Closed-form bounds for a C₂₁H₁₅ radical with four hexagons in the Hubbard model

The molecule is C₂₁H₁₅, with the SMILES [CH2]c1cc2ccccc2c2c1ccc1cccc(C=C)c12. Its 21 carbons, numbered in that order, have one π orbital each, and the 24 bonds are 1–2–…–20, 2–11, 4–9, 10–21, 14–21 and 18–21. The Hamiltonian is H = −t Σ hᵢⱼ + U Σ nᵢ↑nᵢ↓, where hᵢⱼ = Σσ (c†ᵢσ cⱼσ + h.c.) hops along a bond. Here t = 1 and U = 6, so energies are in units of t.

We bracket E₀, the lowest energy of this finite lattice model with 21 π electrons, from the bond graph and its spectrum. Working figures are rounded, while bounds come from interval arithmetic.

Bounds are rounded outwards (lower ones down, upper ones up), and working figures to the nearest. Gaps and percentages come from the printed bounds.

The graph is bipartite, with the 11 atoms 1, 3, 5, 7, 9, 11, 13, 15, 17, 19 and 21 on one sublattice and 10 on the other, so by Lieb's theorem the ground state has spin 1/2. Its adjacency matrix A has one zero eigenvalue, and the others are ±x, where y = x² solves y¹⁰ − 24y⁹ + 241y⁸ − … + 138 = 0. So x = 2.5478, 2.1916, 1.8802, 1.6012, 1.4760, 1.2371, 1.1278, 0.8504, 0.8138 and 0.4904. Dropping the repulsion gives E₀ ≥ −2Σx ≥ −28.433.

At half filling the repulsion equals 3Σ(nᵢ − 1)². Give each atom all of its repulsion and half of each hop. Its d neighbours act as one orbital with hopping √d/2, so that star's lowest energy is 1.5 − √(2.25 + d). With two of degree 1, 11 of degree 2 and eight of degree 3, E₀ ≥ −2×0.3028 − 11×0.5616 − 8×0.7913 = −13.1136.

Langer and Mattis's bound splits H − 31.5 by spin, into two copies of Tσ + 1.5Σsᵢ(nᵢσ − ½), where Tσ is one spin's hopping and sᵢ = 2nᵢ,−σ − 1 = ±1 is conserved. With s the diagonal matrix of those signs, each is at least −½tr√(A² + 2.25 − 1.5(As + sA)). Changing sign on one sublattice reverses only the last term, so by concavity it can be dropped:
E₀ ≥ 31.5 − tr√(A² + 2.25) ≈ 31.5 − 2(2.9566 + 2.6558 + 2.4052 + 2.1940 + 2.1044 + 1.9443 + 1.8767 + 1.7243 + 1.7065 + 1.5781) − 1.5 = −12.2918, and the certified bound is E₀ ≥ −12.292.

Counting closed walks avoids the eigenvalues. From tr A² = 48, Jensen's inequality gives E₀ ≥ 31.5 − 21√(16/7 + 2.25) ≥ −13.225. The graph has 24 bonds, 35 two-bond paths, 52 three-bond paths, eight three-armed stars and four 6-cycles, so tr A⁴ = 2×24 + 4×35 = 188 and tr A⁶ = 2×24 + 12×35 + 6×52 + 12×8 + 12×4 = 924. The Gauss rule with these moments of y = x² has nodes at the roots of 411y² − 2595y + 2252, 1.039 and 5.275, with weights 14.819 and 6.181. It can only overestimate √(y + 2.25), whose fourth derivative is negative, so E₀ ≥ −12.331, which recovers 96% of the 0.933 that Jensen lost.

For upper bounds, let the two spins fill the negative levels of −A with opposite staggered potentials ±Δ. At Δ = 2.6, with ω = √(x² + Δ²), each eigenvalue ±x contributes −x²/ω to the hopping energy and Δ/ω to the total staggered moment.

x | eigenvalues | ω | x²/ω | Δ/ω
2.5478 | 2 | 3.6402 | 1.7832 | 0.7142
2.1916 | 2 | 3.4005 | 1.4125 | 0.7646
1.8802 | 2 | 3.2086 | 1.1018 | 0.8103
1.6012 | 2 | 3.0535 | 0.8396 | 0.8515
1.4760 | 2 | 2.9897 | 0.7287 | 0.8697
1.2371 | 2 | 2.8793 | 0.5315 | 0.9030
1.1278 | 2 | 2.8341 | 0.4488 | 0.9174
0.8504 | 2 | 2.7355 | 0.2644 | 0.9505
0.8138 | 2 | 2.7244 | 0.2431 | 0.9543
0.4904 | 2 | 2.6458 | 0.0909 | 0.9827
0.0000 | 1 | 2.6000 | 0.0000 | 1.0000

The hopping energy is −14.8890, and the moment per atom is m = 0.87792. Each atom's double occupancy is (1 − mᵢ²)/4, and uneven moments only lower the total, so this spin-density wave's repulsion is at most 31.5(1 − m²) ≈ 7.2216, and E₀ ≤ −7.667. A self-consistent unrestricted determinant reaches −7.695, with |n↑ − n↓| = 0.95 (1), 0.94 (20), 0.89 (3, 5, 6, 7, 8, 12, 13, 15, 16, 17, 19), 0.85 (10, 21) and 0.84 (2, 4, 9, 11, 14, 18) on the atoms in brackets.

A product of singlets puts the six-electron ground state on the hexagons {2, 3, 4, 9, 10, 11} and {14, 15, 16, 17, 18, 21} (at most −2.6485 each) and the two-electron one on 5–6, 7–8, 12–13 and 19–20 (3 − √13 = −0.6056 each), and leaves one electron on atom 1. The other eight bonds average to zero, so E₀ ≤ −7.719.

With the product of singlets, −12.292 ≤ E₀ ≤ −7.719, a gap of 59% of that state's binding energy from separate atoms. The ground state is also a trial state at any other U′, with energy E₀ + (U′ − 6)D, where D = Σ⟨nᵢ↑nᵢ↓⟩. Langer and Mattis's bound is −20.472 at U′ = 2 and −4.739 at U′ = 19.5, so (−4.739 + 7.719)/13.5 ≤ D ≤ (−7.719 + 20.472)/4. The mean double occupancy D/21 therefore lies between 0.010 and 0.152.